Raising a 2-RDM bound without knowing the answer: H₅⁻ as a square pyramid with edges of 1.75 Å

H₅⁻, as a square pyramid (apex last) with edges of 1.75 Å. We keep all 6 electrons, in 5 atom-centred combinations of RHF/STO-6G orbitals. They are 1 = s(H1), 2 = s(H2), 3 = s(H3), 4 = s(H4), 5 = s(H5).

H = Σ h_pq E_pq + ½ Σ (pq|rs)(E_pq E_rs − δ_qr E_ps), where E_pq = a_p†a_q + b_p†b_q, and a and b annihilate up and down electrons. Our bounds are for this finite model, defined by these rounded integrals, with h_pq = h_qp, (pq|rs) = (qp|rs) = (rs|pq) and all others zero. All energies are in millihartree.
h11 = −1550, h22 = −1550, h33 = −1550, h44 = −1550, h55 = −1631, h12 = −78, h13 = 3, h14 = −78, h15 = −73, h23 = −78, h24 = 3, h25 = −73, h34 = −78, h35 = −73, h45 = −73
(11|11) = 801, (11|22) = 295, (11|33) = 209, (11|44) = 295, (11|55) = 293, (22|22) = 801, (22|33) = 295, (22|44) = 209, (22|55) = 293, (33|33) = 801, (33|44) = 295, (33|55) = 293, (44|44) = 801, (44|55) = 293, (55|55) = 807
(12|12) = 2, (14|14) = 2, (15|15) = 2, (23|23) = 2, (25|25) = 2, (34|34) = 2, (35|35) = 2, (45|45) = 2
(11|12) = −6, (11|14) = −6, (11|15) = −4, (11|23) = 1, (11|24) = 1, (11|25) = 3, (11|34) = 1, (11|45) = 3, (22|12) = −6, (22|13) = 1, (22|14) = 1, (22|15) = 3, (22|23) = −6, (22|25) = −4, (22|34) = 1, (22|35) = 3, (33|12) = 1, (33|14) = 1, (33|23) = −6, (33|24) = 1, (33|25) = 3, (33|34) = −6, (33|35) = −4, (33|45) = 3, (44|12) = 1, (44|13) = 1, (44|14) = −6, (44|15) = 3, (44|23) = 1, (44|34) = −6, (44|35) = 3, (44|45) = −4, (55|12) = 3, (55|14) = 3, (55|15) = −5, (55|23) = 3, (55|25) = −5, (55|34) = 3, (55|35) = −5, (55|45) = −5
(12|15) = 1, (12|25) = 1, (14|15) = 1, (14|45) = 1, (15|25) = 1, (15|45) = 1, (23|25) = 1, (23|35) = 1, (25|35) = 1, (34|35) = 1, (34|45) = 1, (35|45) = 1

We want a good lower bound on the energy E of the lowest singlet, and will compare with a trial state only at the end. The variational 2-RDM (two-electron reduced density matrix) lower bound, or bootstrap, is a semidefinite program. Its unknowns are the one- and two-body moments (expectation values), and it minimizes ⟨H⟩ under conditions that the true state meets. The moments that it finds, the minimizer, need not be those of any state. They can be taken real, and averaged over spin rotations. We start with the sum rules ⟨N⟩ = 6, ⟨E_pq N⟩ = 6⟨E_pq⟩ and ⟨S²⟩ = 0, and with ⟨O†O⟩ ≥ 0 for every O that removes two electrons (the P condition), adds two (Q) or moves one (G). At each step we try further conditions, going on to larger ones, up to a limit, if none gains much. We shortlist them by their results, and from that list keep the cheapest that gains at least nine tenths as much as the best.

For orbital 1, say, n1 = E11, q1 = n1 − 1, S1 is its spin, and s1 projects on single occupation. Numbers are computed in floating point unless they are called proved. Proved bounds are rounded outwards. Unproved energies and gains can be off by 1 in their last digit, as we round them so that they add up. Working uses the printed numbers, an expectation value given without working uses the unrounded moments, and a 0 may be a small number rounded.

Step 1. P, Q and G give −5050.261. We show a few of the moments, rounded, in units of 10⁻⁴.
moment | meaning | minimizer
q1 | excess electrons in s(H1) | 2134
q2 | excess electrons in s(H2) | 2134
q3 | excess electrons in s(H3) | 2134
q1q3 | excess electrons in s(H1) times excess electrons in s(H3) | 622
q2q4 | excess electrons in s(H2) times excess electrons in s(H4) | 622
q1q2 | excess electrons in s(H1) times excess electrons in s(H2) | −336
S1·S3 | spin correlation of s(H1) and s(H3) | −1680
S2·S4 | spin correlation of s(H2) and s(H4) | −1680
S1·S5 | spin correlation of s(H1) and s(H5) | −1514
E21 | an electron from s(H1) to s(H2) | 2908
E41 | an electron from s(H1) to s(H4) | 2908
E32 | an electron from s(H2) to s(H3) | 2908

Erdahl's T1 condition is ⟨O†O + OO†⟩ ≥ 0 for any sum O of products of three annihilators. The three-body terms cancel. T2 is like T1, but for products of a creator followed by two annihilators. The negative eigenvalues of the whole T1 matrix, over spin orbitals, add up to −9044 in those units, with most weight on products of the orbitals 155 (6%), 255 (6%), 355 (6%) and 455 (6%). Those of T2 add up to −36317, led by 5†13 (3%), 5†24 (3%), 5†12 (2%) and 5†14 (2%).

To find the numbered tests, we scan thousands of simple inequalities at the minimizer, and pick a few that it breaks, favouring short ones with a large estimated gain.

(1) X = q1 + q4, the electrons in s(H1) and s(H4) less 2, takes integer values, so X² ≥ X.
⟨X⟩ = ⟨q1 + q4⟩ = 2134 + 2134 = 4268
⟨X²⟩ = ⟨2 − s1 − s4 + 2 q1q4⟩ = 20000 − 7700 − 7700 + 2(−336) = 3928
⟨½X(X − 1)⟩ = ½(3928) − ½(4268) = −170, which is impossible.

Braces limit O to some orbitals. Three sets in braces give the orbitals for each of O's three factors. Doublet or quartet limits O to that spin. We can ask that a few orbitals have a positive reduced density matrix, with only the electron numbers and spins that the other orbitals can complete. Its higher moments are new unknowns, shared with any other condition on those orbitals.
A condition's cost is its number of Lagrange multipliers: one for an equation or inequality, and r(r + 1)/2 for each spin block with r rows, which makes 1000 for P, Q and G. Its least eigenvalue is that of its matrix at the current minimizer, in the moments' units, with a row for each distinct product of operators. Its gain is the rise in the bound when we add it and solve again. A density matrix has a row for each allowed state. Higher moments are chosen to make the least eigenvalue as large as possible, even where kept conditions share them.
To search for good orbitals for a type of condition, we estimate the gains of many choices, solve with up to three of the most promising, and list the best. Other candidates may just take the orbitals of a numbered test. In all we solve with 10 conditions, and list 4.
condition | cost | least eigenvalue | gain
(1) for every choice of orbitals | 10 | – | 2.468
density matrix of {1,2} | 15 | −21 | 0.527
T1 on {2,4,5} | 37 | −650 | 8.753
quartet T2 on {1,3,5}†{2,4}{3,4} | 45 | −403 | 1.564
We keep T1 on {2,4,5}, and the bound rises to −5041.508.

Step 2. The unit is now 10⁻³. From here on we mostly pick moments that have changed a lot, or that a test below depends on.
moment | meaning | last minimizer | minimizer
q3 | excess electrons in s(H3) | 213 | 218
s2 | s(H2) singly occupied | 770 | 780
S1·S3 | spin correlation of s(H1) and s(H3) | −168 | −143
S2·S4 | spin correlation of s(H2) and s(H4) | −168 | −146
E51 | an electron from s(H1) to s(H5) | 238 | 253

The negative eigenvalues of T1 add up to −799, led by 155 (7%), 355 (7%), 122 (5%) and 144 (5%). Those of T2 add up to −3011, led by 5†24 (3%), 5†12 (3%), 5†14 (3%) and 5†23 (3%).

(2) X = q2 + q3, the electrons in s(H2) and s(H3) less 2, takes integer values, so X² ≥ X.
⟨X⟩ = ⟨q2 + q3⟩ = 202 + 218 = 420
⟨X²⟩ = ⟨2 − s2 − s3 + 2 q2q3⟩ = 2000 − 780 − 765 + 2(−33) = 389
⟨½X(X − 1)⟩ = ½(389) − ½(420) = −15.5, which is impossible.

We solve with 11 conditions, and list 6.
condition | cost | least eigenvalue | gain
(2) alone | 1 | – | 0.416
(1) for every choice of orbitals | 10 | – | 1.829
density matrix of {2,3} | 15 | −2.0 | 0.416
quartet T2 on {1,5}†{2,4}{3,4} | 21 | −45 | 1.690
T1 on {1,3,5} | 37 | −61 | 7.509
density matrix of {1,3,5} | 91 | −7.5 | 14.358
We keep the density matrix of {1,3,5}, and the bound rises to −5027.150.

Step 3.
moment | meaning | last minimizer | minimizer
q4 | excess electrons in s(H4) | 202 | 211
S1·S3 | spin correlation of s(H1) and s(H3) | −143 | −99
S2·S4 | spin correlation of s(H2) and s(H4) | −146 | −125
E21 | an electron from s(H1) to s(H2) | 278 | 284
E41 | an electron from s(H1) to s(H4) | 278 | 284

The negative eigenvalues of T1 add up to −654, led by 255 (7%), 455 (7%), 122 (6%) and 144 (6%). Those of T2 add up to −2349, led by 5†13 (3%), 5†24 (3%), 2†45 (2%) and 4†25 (2%).

(3) X = q3 + q4, the electrons in s(H3) and s(H4) less 2, takes integer values, so X² ≥ X.
⟨X⟩ = ⟨q3 + q4⟩ = 215 + 211 = 426
⟨X²⟩ = ⟨2 − s3 − s4 + 2 q3q4⟩ = 2000 − 759 − 767 + 2(−33) = 408
⟨½X(X − 1)⟩ = ½(408) − ½(426) = −9, which is impossible.

T2′ extends T2 by letting each of its two squares add its own single annihilators, on any of the same orbitals, to O.
We solve with 22 conditions, and list 11.
condition | cost | least eigenvalue | gain
(3) alone | 1 | – | 0.050
(3) for every choice of orbitals | 10 | – | 0.432
T1 on {2,3,4} | 37 | −35 | 1.410
T1 on {1,3,5} | 37 | 12 | 0.000
quartet T2 on {2,4,5}†{1,4}{3,4} | 45 | −34 | 0.741
density matrix of {2,3,4} | 91 | −4.5 | 3.636
T1 on {1,3}{1,2,4}{2,3,4} | 181 | −75 | 4.494
density matrices of {1,3,4} and {2,3,4} | 182 | −4.5 | 4.853
T1 on {1,2,3,4} | 220 | −75 | 4.505
T2′ on {1,4}†{2,5}{3,5} | 321 | −24 | 0.319
density matrix of {1,2,3,4} | 475 | −5.0 | 19.637
The last addition has cut the gain of T1 on {1,3,5} from 7.509 to 0.000. We keep the density matrix of {1,2,3,4}, and the bound rises to −5007.513.

Step 4.
moment | meaning | last minimizer | minimizer
S1·S2 | spin correlation of s(H1) and s(H2) | −155 | −13
S1·S3 | spin correlation of s(H1) and s(H3) | −99 | −411
S2·S4 | spin correlation of s(H2) and s(H4) | −125 | −421
E52 | an electron from s(H2) to s(H5) | 225 | 373
E54 | an electron from s(H4) to s(H5) | 225 | 373

The negative eigenvalues of T1 add up to −40, led by 225 (12%), 445 (12%), 255 (10%) and 455 (10%). Those of T2 add up to −292, led by 5†13 (4%), 2†45 (4%), 4†25 (4%) and 5†25 (3%).

We solve with 12 conditions, and list 8.
condition | cost | least eigenvalue | gain
density matrices of {1,3,4} and {2,3,4} | 182 | 0.08 | 0.000
density matrices of {1,2,5}, {1,4,5}, {2,3,5} and {2,4,5} | 364 | −0.62 | 0.721
density matrix of {1,2,4,5} | 475 | −0.47 | 0.865
quartet T2 on {1,2,3,4}†{1,3,4,5}{2,3,4,5} | 820 | −8.4 | 0.586
all of T1 | 875 | −9.4 | 0.696
quartet T2 | 1275 | −8.9 | 0.678
T2′ on {1,2,4,5} | 2928 | −7.8 | 0.087
T2′ on {2,3,4,5}†{1,2,4,5}{1,2,3,4,5} | 6491 | −14 | 0.694
We keep the density matrix of {1,2,4,5}, and the bound rises to −5006.648.

We stop here, as the conditions' gains have become small next to their total so far.

How much is still missing? The bound has risen by 43.613, while the sum of T2's negative eigenvalues, in units of 10⁻⁴, has gone from −36317 to −335. But that sum can't see what T2 itself misses, so a small one doesn't mean a small gap. To know, we need an upper bound.
A configuration lists the number of electrons in each orbital. The upper bound comes from a trial state, here the lowest singlet eigenvector, at −5006.605. Its main configurations, with their weights rounded down, are 11112 21.6%, 21111 16.2%, 12111 16.2%, 11211 16.2%, 11121 16.2%, 21210 2.4%. So the gap was 43.656 and is now 0.043, with over 99% of it closed.

These four additions cost 1078. Leaving out each addition in turn would lose 0.000, 2.383, 7.595 and 0.865. So T1 on {2,4,5} could now be dropped. For comparison, P, Q and G would leave 14.606 with all of T1 at a cost of 875, or 1.759 with all of T2′ at a cost of 10455.

For the conditions that we kept, the Lagrange multipliers write H as a constant plus terms with nonnegative expectation values (a sum-of-squares certificate, too long to print). Rounding them and the trial state, checking in exact arithmetic and rounding the result outwards proves −5006.649 ≤ E ≤ −5006.604.
Evaluating the certificate in the trial state shows where the remaining gap is, rounded so as to add up: 0.016 in Q, 0.007 in G, 0.012 in the density matrix of {1,3,5}, 0.005 in the density matrix of {1,2,3,4} and 0.003 in the density matrix of {1,2,4,5}. The other conditions have under 0.001 each.